Temple's inequality for a quadratic-plus-quartic potential on the half-line

(a) A particle on the half-line x > 0, with ψ(0) = 0, has H = −d²/dx² + V with V = 4x⁴ − 4x² (ħ²/2m = 1). E₀ is its lowest energy. Enclose E₀ from the mean and variance of H in simple states, with a proved bound on the next level.
(b) As in (a), with V = 9x⁴ − 4x².

Bounds are rounded outwards (lower ones down, upper ones up), and energy variances are rounded up. Gaps and percentages come from the rounded numbers as printed.

(a) Writing ψ = xf(x) makes f a radial function in 3 dimensions, with ∇²f = f″ + 2f′/x and weight x².

Let E₁ be the next level. The harmonic potential V₀ = 9x² has levels eₙ = 3(4n + 3). Since
  V − V₀ + 53/5 = 4x⁴ − 13x² + 53/5 = 4(x² − 13/8)² + 3/80 ≥ 0
min–max gives E₁ ≥ 21 − 53/5 = 52/5.

If E₁ ≥ ρ, then (H − E₀)(H − ρ) ≥ 0, so a state of mean energy η < ρ and variance σ² gives Temple's bounds η − σ²/(ρ − η) ≤ E₀ ≤ η. Take ρ = 52/5.

For f = φ = e^(−5x²/4), (H − 15/2)f = (4x⁴ − 41x²/4)φ. Averaging over the normalized φ², ⟨xⁿ⁺²⟩/⟨xⁿ⟩ = (n + 3)/5, so ⟨x²⟩ = 3/5, ⟨x⁴⟩ = 3/5, ⟨x⁶⟩ = 21/25 and ⟨x⁸⟩ = 189/125. Then
  (f, (H − 15/2)f) = ⟨4x⁴ − 41x²/4⟩ = 12/5 − 123/20 = −15/4
  ‖(H − 15/2)f‖² = ⟨16x⁸ − 82x⁶ + 1681x⁴/16⟩ = 3024/125 − 1722/25 + 5043/80 = 36699/2000
so η = 15/2 − 15/4 = 15/4 and σ² = 36699/2000 − (15/4)² = 4287/1000. Thus E₀ ≥ 15/4 − (4287/1000)/(52/5 − 15/4) = 41301/13300 > 3.10.

So 3.10 ≤ E₀ ≤ 3.75, a gap of 14% of the zero-point energy (4.49). Numerically (uncertified) E₀ ≈ 3.489. On the same scale the lower bound misses it by 8.7%, and the upper by 5.8%. By Eckart's inequality this state has a squared overlap of at least (ρ − η)/(ρ − E₀) ≥ (133/20)/(52/5 − 3.1) ≥ 0.91 with the true one.

(b) The harmonic potential V₀ = 16x² has levels eₙ = 4(4n + 3). Since
  V − V₀ + 100/9 = 9x⁴ − 20x² + 100/9 = 9(x² − 10/9)² ≥ 0
min–max gives E₁ ≥ 28 − 100/9 = 152/9.

Take ρ = 152/9.

For f = φ = e^(−7x²/4), (H − 21/2)f = (9x⁴ − 65x²/4)φ. Averaging over the normalized φ², ⟨xⁿ⁺²⟩/⟨xⁿ⟩ = (n + 3)/7, so ⟨x²⟩ = 3/7, ⟨x⁴⟩ = 15/49, ⟨x⁶⟩ = 15/49 and ⟨x⁸⟩ = 135/343. Then
  (f, (H − 21/2)f) = ⟨9x⁴ − 65x²/4⟩ = 135/49 − 195/28 = −825/196
  ‖(H − 21/2)f‖² = ⟨81x⁸ − 585x⁶/2 + 4225x⁴/16⟩ = 10935/343 − 8775/98 + 63375/784 = 127185/5488
so η = 21/2 − 825/196 = 1233/196 and σ² = 127185/5488 − (825/196)² < 5.46. Thus E₀ ≥ 1233/196 − 5.46/(152/9 − 1233/196) > 5.775.

For f = (1 + 3x²/2)φ with φ = e^(−9x²/4), (H − 6)f = (27x⁶/2 − 219x⁴/8 + 14x² − 3/2)φ. Averaging over the normalized φ², ⟨xⁿ⁺²⟩/⟨xⁿ⟩ = (n + 3)/9, so ⟨x²⟩ = 1/3, ⟨x⁴⟩ = 5/27, ⟨x⁶⟩ = 35/243, ⟨x⁸⟩ = 35/243, ⟨x¹⁰⟩ = 385/2187 and ⟨x¹²⟩ = 5005/19683. Then
  ‖f‖² = ⟨9x⁴/4 + 3x² + 1⟩ = 5/12 + 1 + 1 = 29/12
  (f, (H − 6)f) = ⟨81x⁸/4 − 441x⁶/16 − 51x⁴/8 + 47x²/4 − 3/2⟩ = 35/12 − 1715/432 − 85/72 + 47/12 − 3/2 = 79/432
  ‖(H − 6)f‖² = ⟨729x¹²/4 − 5913x¹⁰/8 + 72153x⁸/64 − 807x⁶ + 2225x⁴/8 − 42x² + 9/4⟩ = 5005/108 − 28105/216 + 280595/1728 − 9415/81 + 11125/216 − 14 + 9/4 = 11033/5184
so η = 6 + (79/432)/(29/12) = 6343/1044 and σ² = (11033/5184)/(29/12) − (79/1044)² < 0.875. Thus E₀ ≥ 6343/1044 − 0.875/(152/9 − 6343/1044) > 5.994.

So 5.994 ≤ E₀ ≤ 6.076, a gap of 1.3% of the zero-point energy (6.50). Numerically (uncertified) E₀ ≈ 6.0578. On the same scale the lower bounds 5.775 and 5.994 miss it by 4.4% and 0.98%, and the upper bounds 6.291 and 6.076 by 3.6% and 0.28%. By Eckart's inequality the last state has a squared overlap of at least (ρ − η)/(ρ − E₀) ≥ (3763/348)/(152/9 − 5.994) ≥ 0.9925 with the true one.